The low levels of an electron and 9 charges in a centred cube

Centre 1 (charge 4) is at the origin; centres 2–9 (charge −0.1) are 4 from the origin along (±1,±1,±1). They are held fixed. An electron in ℝ³, at distances r₁, …, r₉ from them, has H = −½Δ − 4/r₁ + 0.1/r₂ + … + 0.1/r₉ in atomic units. Which levels lie below −0.5, and in what order?

Bounds are rounded outwards (lower ones down, upper ones up). Gaps come from the printed bounds.

The point group Oh makes the sites within {2–9} equivalent. Its 10 symmetry sectors are named here by a function that belongs to each, about the centroid, (s) being the invariant one; (x²−y²) is 2-fold, and (x,y,z) and (xy) are 3-fold. The second level of (s) is called 2(s). One s orbital on each of the 9 sites spans 2×(s), (x,y,z), (xy) and (xyz).

Charge 4 alone has shells at −8, −2 and −8/9, and the others add 0.200 at its site. First-order perturbation theory within each shell is uncertified, and its states, described in brackets, needn't resemble the true ones. Matched to each sector's levels by rank, it puts 1(s) (1s) near −7.800, 2(s) (2s) near −1.800, 1(x,y,z) (2p) near −1.800, 3(s) (3s) near −0.6973, 1(x²−y²) (3d) near −0.6968, 2(x,y,z) (3p) near −0.6949 and 1(xy) (3d) near −0.6877.

By Birman–Schwinger, the levels below −(1)²/2 are as many as the eigenvalues above 1 of Σ ZᵢPᵢₙ/n, where Zᵢ is site i's charge and Pᵢₙ projects on its shell n of Sturmians (hydrogen orbitals with exponent 1) in the inner product of −½Δ + 0.5. Past shell N, 0 ≤ 1/n ≤ 1/(N+1). The count is largest with 1/(N+1) for the charge 4 and 0 for the negative ones, and smallest the other way round. The larger count is finite once 4/(N+1) < 1, from N = 4 on. Interval arithmetic gives these numbers of levels in each sector, and of states in all:
N | (s) | (x,y,z) | (xy) | (x²−y²) | others | states | time
2 | ≥2 | ≥1 | ≥0 | ≥0 | ≥0 | ≥5 | 7 ms
3 | ≥3 | ≥2 | ≥1 | ≥1 | ≥0 | ≥14 | 10 ms
4 | 3 | 2 | 1 | 1 | 0 | 14 | 30 ms
So exactly 14 states, not counting spin, lie below −0.5.

Moving the exponent from 1 until a count changes encloses each level E.
level | N=4 (80 ms) | N=8 (0.2 s) | N=14 (2.6 s) | functions | last gap/(−E)
1(s) | [−8.00, −7.37] | [−7.99, −7.64] | [−7.88, −7.75] | 271 | 2%
2(s) | [−1.93, −1.66] | [−1.834, −1.741] | [−1.824, −1.775] | 271 | 3%
3(s) | [−0.781, −0.629] | [−0.711, −0.667] | [−0.708, −0.683] | 271 | 4%
1(x,y,z) | [−1.98, −1.68] | [−1.864, −1.775] | [−1.814, −1.794] | 644 | 1%
2(x,y,z) | [−0.771, −0.629] | [−0.729, −0.674] | [−0.709, −0.689] | 644 | 3%
1(xy) | [−0.811, −0.643] | [−0.714, −0.682] | [−0.6914, −0.6872] | 628 | 0.6%
1(x²−y²) | [−0.819, −0.654] | [−0.722, −0.691] | [−0.7003, −0.6964] | 389 | 0.6%
Of 17 pairs of levels in different sectors, these columns order 10, 10 and 11. N = 14 proves 1(s) < (2(s), 1(x,y,z), overlapping) < (2(x,y,z), 3(s), 1(x²−y²), 1(xy), not fully ordered).

The counts are also what Lehmann's method needs. If (H−λ)(H+0.5) is negative on the span of m independent trial functions of a sector, the top m of its counted levels lie above λ. With Ritz's upper bounds, even-tempered s, p, d and f Gaussians of that symmetry give
1(s) in [−7.80033, −7.79998], 2(s) in [−1.80033, −1.79999] and 3(s) in [−0.69947, −0.69857] (100 functions, 20 s);
1(x,y,z) in [−1.80014, −1.79999] and 2(x,y,z) in [−0.69635, −0.69592] (126 functions, 99 s);
1(xy) in [−0.68869, −0.68807] (116 functions, 93 s);
1(x²−y²) in [−0.69796, −0.69719] (50 functions, 51 s).
Taking the better of each pair of bounds, 1(s) < (2(s), 1(x,y,z), overlapping) < 3(s) < 1(x²−y²) < 2(x,y,z) < 1(xy).

Among the pairs of levels in different sectors that the first-order estimate orders, these bounds confirm 16 and reverse none.

With all lengths times 1.5, N = 14 gives 1(s) in [−7.98, −7.78], 2(s) in [−1.888, −1.834], 1(x,y,z) in [−1.896, −1.854], 3(s) in [−0.763, −0.737], 1(x²−y²) in [−0.766, −0.754], 2(x,y,z) in [−0.775, −0.744] and 1(xy) in [−0.764, −0.752]. These enclosures don't show that any pair changes order.